CH₃ torsion in dibromo(methyl)silane: the A–E splitting

The CH₃ group of dibromo(methyl)silane (SMILES C[SiH](Br)Br) turns about its C–Si bond. In cm⁻¹, on 2π-periodic functions,

H = −5.25 d²/dφ² + V, V = 669(1 − cos 3φ)/2 + 4(1 − cos 6φ)/2.

V was fitted to MP2/def2-TZVP energies along a relaxed scan, and F = 5.25 comes from the reduced moment of inertia; the rounded numbers define H.

H mixes the waves exp(imφ) only within a class of m modulo 3. Let E_A and E_E be the lowest levels for m ≡ 0 and m ≡ 1, and bound δ = E_E − E_A. All claims are about this model, not about experiment.

Bounds, including derived ones, are rounded outwards (lower ones down, upper ones up). Widths, ratios and the difference of two Ritz values come from the printed numbers.

With c = cos 3φ, V = 338.5 − 334.5c − 4c² ≥ 0. The positive function exp(bc) has local energy Hψ/ψ = V + 47.25(bc − b²(1 − c²)). At b = 1.77 that is 190.4705 − 250.8675c + 144.0295c², least at c = 0.871, so by Barta's inequality both levels are at least 81.23.

In plane waves the diagonal is 5.25m² + 336.5, and m is coupled to m ± 3 by −167.25 and to m ± 6 by −1. For E_E keep the 5 waves m = −5, −2, 1, 4, 7, whose diagonal entries are 467.75, 357.5, 341.75, 420.5, 593.75. The lowest eigenvector of this block is about (0.256, 0.573, 0.653, 0.402, 0.135), and gives E_E ≤ 91.4.

Since V ≥ 0 and E_E ≤ 91.4, on the omitted waves H − E_E is at least the diagonal matrix 5.25m² − 91.4, which is 244.6 at m = −8, 433.6 at m = 10, 543.85 at m = −11 and 795.85 at m = 13, and larger beyond. Eliminating them (a Schur complement) therefore takes at most Σₘ H_am H_mb/(5.25m² − 91.4) from the block, as a matrix in a and b. The corners lose 167.25²/244.6 + 1²/543.85 = 114.36 at m = −5 and 167.25²/433.6 + 1²/795.85 = 64.514 at m = 7; the off-diagonal entries beside them lose 0.684 and 0.386, and the diagonal loses 0.00409 at m = −2 and 0.00231 at m = 4. With 79.2 subtracted from its diagonal, the lowered block has the positive pivots 274.2, 175.4, 101.9, 63.73, 0.32. So E_E ≥ 79.2.

Keeping more waves of least |m| in each class gives:

waves | E_A | E_E | δ | width/final δ | time
1 | ≤ 336.5 | ≤ 341.8 | no bound | – | 2 ms
3 | [−153, 122] | [−4602, 126] | [−4724, 279] | 1.1×10⁷ | 9 ms
5 | [82.72, 90.25] | [79.2, 91.4] | [−12, 9] | 48000 | 20 ms
7 | [86.61, 86.87] | [86.52, 86.98] | [−0.35, 0.37] | 1700 | 30 ms
9 | [86.6958, 86.7008] | [86.694, 86.706] | [−0.007, 0.011] | 41 | 50 ms
11 | [86.696973, 86.697025] | [86.69739, 86.69753] | [0.00036, 0.00056] | 0.46 | 70 ms
13 | [86.69698220, 86.69698252] | [86.69741745, 86.69741839] | [0.0004349, 0.0004362] | 0.0030 | 100 ms
15 | [86.6969822459, 86.6969822472] | [86.6974175836, 86.6974175878] | [0.0004353364, 0.0004353419] | 1.3×10⁻⁵ | 100 ms

With 1 wave the omitted floor, 47.25 at |m| = 3, is not above the rounded upper bound 336.5, so E_A has no Schur bound. Barta's bound misses E_A by 5.5, or 13000 times δ, and the Schur bound overtakes it with 5 waves. The two levels' brackets separate with 11 waves. The difference of two Ritz values is no bound: with 9 waves it is 0.0052. For dibromo(methyl)silane the splitting is 13.051 to 13.052 MHz, 8.29×10⁻⁵ of the free rotor's value 5.25 cm⁻¹.

Changing one thing at a time:

change | waves | E_A | δ | lower end/0.0004353364
CD₃ (F = 2.64) | 21 | [62.166, 62.167] | [7.605×10⁻⁷, 7.606×10⁻⁷] | 0.00175
CT₃ (F = 1.77) | 23 | [51.147, 51.148] | [6.218×10⁻⁹, 6.219×10⁻⁹] | 1.43×10⁻⁵
cos 6φ term dropped | 15 | [85.833, 85.834] | [0.000450811, 0.000450815] | 1.04
coefficient 669 lowered to 570 | 15 | [79.900, 79.901] | [0.001221, 0.001222] | 2.80
coefficient 669 raised to 770 | 17 | [93.133, 93.134] | [0.0001625, 0.0001626] | 0.373

Without the term in cos 6φ H is Mathieu's operator with q = 669/47.25 ≈ 14.1587. The deep-well formula 283.5·√(2/π)·q^(3/4)·exp(−4√q) gives 0.0004798, which is 1.06 times the certified 0.000450811.

Gaps and ratios use the printed bounds unless stated. Intermediate decimals and uncertified values are each rounded from full precision. The final splitting is the row with 15 waves.